The valence population of H in germylene from energy bounds alone

Germylene, GeH₂, lies in the yz plane, with z pointing from Ge along the bisector of its two equal bonds. It has Ge–H = 1.60 Å and ∠HGeH = 91°. Ĥ is the Coulomb Hamiltonian of 6 electrons (28 more are frozen) in 6 orbitals: 8a₁² 4b₂² 9a₁² of Hartree–Fock (RHF) in cc-pVDZ, and the 3 virtual combinations closest to the STO-3G space. Its rounded integrals define a finite-basis problem, not the continuum one. Energies are in mEh, with totals counted from E(RHF) = −2076.444 Eh. The Fock levels are 8a₁ −673 (67% on Ge), 4b₂ −435 (62% on H), 9a₁ −337 (79% on Ge), 4b₁ 94 (100% on Ge), 5b₂ 347 (62% on Ge) and 10a₁ 446 (54% on Ge). Percentages are uncertified weights of orbitals on sets of like atoms and, below, of vectors in excitations i → a of the RHF determinant (only the largest are listed).

ψ is the lowest of 56 ¹A₁ states (in C₂v), and A is the valence population of H, the number of electrons in its atomic orbital, averaged over the 2 such atoms. Operators are projected on these states. Atomic orbitals are the valence STO-3G functions, projected on the active orbitals and Löwdin-orthogonalized. Enclose ⟨A⟩ in ψ from the concavity of the lowest energy of Ĥ + λA, using a sharp floor under the second level and these trial states, found anew at each λ in fixed orbitals: Ritz vectors in the Hartree–Fock determinant's Krylov spaces. Bounds are rounded outwards. Widths are taken from the printed bounds; other table entries, intermediate steps and diagnostics use unrounded values.

As exceptions, the worked example's bounds on ⟨A⟩, its δ, each λ* and ratios quoted in the text come from the printed numbers. The Ritz bound U is rounded up, and Temple's L down.

Shell by shell, RHF gives 2×0.1656 (8a₁) + 2×0.3091 (4b₂) + 2×0.1053 (9a₁) ≈ 1.160. A's spectrum lies between A₋ = 0 and A₊ = 2. With ψ as a trial state, the lowest ¹A₁ level of Ĥ + λ(A − 1.16) obeys E₀(λ) ≤ E₀(0) + λ(⟨A⟩ − 1.16). So ⟨A⟩ is enclosed by a Ritz bound U ≥ E₀(0) and Temple's L = E − σ²/(β − E) ≤ E₀(±λ), where E and σ are a trial state's mean energy and spread. β is the second level (at λ = 0, 90% 9a₁² → 4b₁²) rounded down, and is proved by an untimed Cholesky factorization after lifting the lowest state. λ is in mEh.

Krylov 4 (4 functions) has U = −40.160. At λ = 50, L = −41.3689 − 17.105²/(286 + 41.3689) ≈ −42.263, so ⟨A⟩ ≥ 1.16 + (−42.263 + 40.160)/50 ≈ 1.117. At λ = −50, L = −40.3861 − 17.575²/(304 + 40.3861) ≈ −41.284, so ⟨A⟩ ≤ 1.16 + (−40.160 + 41.284)/50 ≈ 1.183.
λ | E | σ | β | L | ⟨A⟩
−200 | −49.597 | 21.4 | 320 | −50.840 | ≤ 1.214
−100 | −42.040 | 18.5 | 310 | −43.009 | ≤ 1.189
−50 | −40.386 | 17.6 | 304 | −41.284 | ≤ 1.183
−20 | −40.079 | 17.3 | 299 | −40.957 | ≤ 1.200
−10 | −40.091 | 17.2 | 297 | −40.967 | ≤ 1.241
0 | −40.160 | 17.1 | 296 | −41.033 | –
10 | −40.287 | 17.1 | 294 | −41.161 | ≥ 1.059
20 | −40.471 | 17.1 | 292 | −41.348 | ≥ 1.100
50 | −41.369 | 17.1 | 286 | −42.263 | ≥ 1.117
100 | −44.016 | 17.5 | 276 | −44.971 | ≥ 1.111
200 | −53.637 | 19.2 | 250 | −54.858 | ≥ 1.086

Summed over excited states, the uncertified curvature −E₀″(0) is χ = 2×0.327²/581 (55% 4b₂ → 5b₂) + 2×0.125²/712 (56% 8a₁ 9a₁ → 4b₁²) + 2×0.0812²/764 (33% 9a₁² → 5b₂²) + 2×0.220²/784 (56% 8a₁ → 10a₁) + … ≈ 0.000578. If the uncertainty δ = U − L(0) = 0.873 and χ stayed constant, ±λ would give a width of 2δ/λ + χλ, which is least, 0.064, at λ* = √(1.746/0.000578) ≈ 55. Of the actual 0.066, rounding aside, about 45% comes from curvature, 33% from the errors of L and the rest from the error of U.

For each trial space, trying round λ in a range set by λ*, the excitation gap and A's spread, and with the width in units of 0.00979, the distance from RHF's 1.16000 to the uncertified true 1.15021:
trial | dimension | ms each | δ | λ* | best λ tried | lower | upper | width
RHF | 1 | <0.1 | 140 | 700 | 200, −500 | 0.1 | 1.9 | 180
Krylov 2 | 2 | 0.2 | 14 | 220 | ±200 | 0.98 | 1.29 | 32
Krylov 4 | 4 | 0.3 | 0.87 | 55 | ±50 | 1.117 | 1.183 | 6.7
Krylov 6 | 6 | 0.4 | 0.097 | 18 | ±20 | 1.139 | 1.161 | 2.2
Krylov 8 | 8 | 0.5 | 0.0041 | 3.8 | ±5 | 1.1479 | 1.1525 | 0.47

From Krylov 4 to Krylov 8, δ shrinks 210-fold and the width 14-fold. The RHF value, 1.160004, is first excluded by Krylov 8, and that proves that correlation in this space lowers ⟨A⟩ by 0.0075 to 0.0122. The net charge on H, 1 − ⟨A⟩, lies in [−0.1525, −0.1479]. Of the uncertified shift, −0.00979, changes of occupation (chiefly 4b₂ −0.027, 9a₁ −0.040, 4b₁ +0.035, 5b₂ +0.030 and 10a₁ +0.025) supply −0.00499. The other −0.00480 is off-diagonal, A_pq times the density matrix, with its largest terms from 8a₁–10a₁ (2×0.195×(−0.0177) ≈ −0.0069), 4b₂–5b₂ (2×0.243×(−0.0129) ≈ −0.0063) and 9a₁–10a₁ (2×0.155×0.0197 ≈ 0.0061).

Varying ∠HGeH, with new orbitals but λ kept near its best value above, Krylov 8 gives:
∠HGeH | RHF value | β − U | δ | λ | lower | upper
91° | 1.16 | 337 | 0.0041 | ±5 | 1.1479 | 1.1525
120° | 1.1381 | 278 | 0.0089 | ±5 | 1.1284 | 1.1350
140° | 1.1029 | 229 | 0.029 | ±10 | 1.094 | 1.107
160° | 1.0246 | 167 | 0.17 | ±20 | 1.022 | 1.053

So ⟨A⟩ falls at each step from 91° to 160°.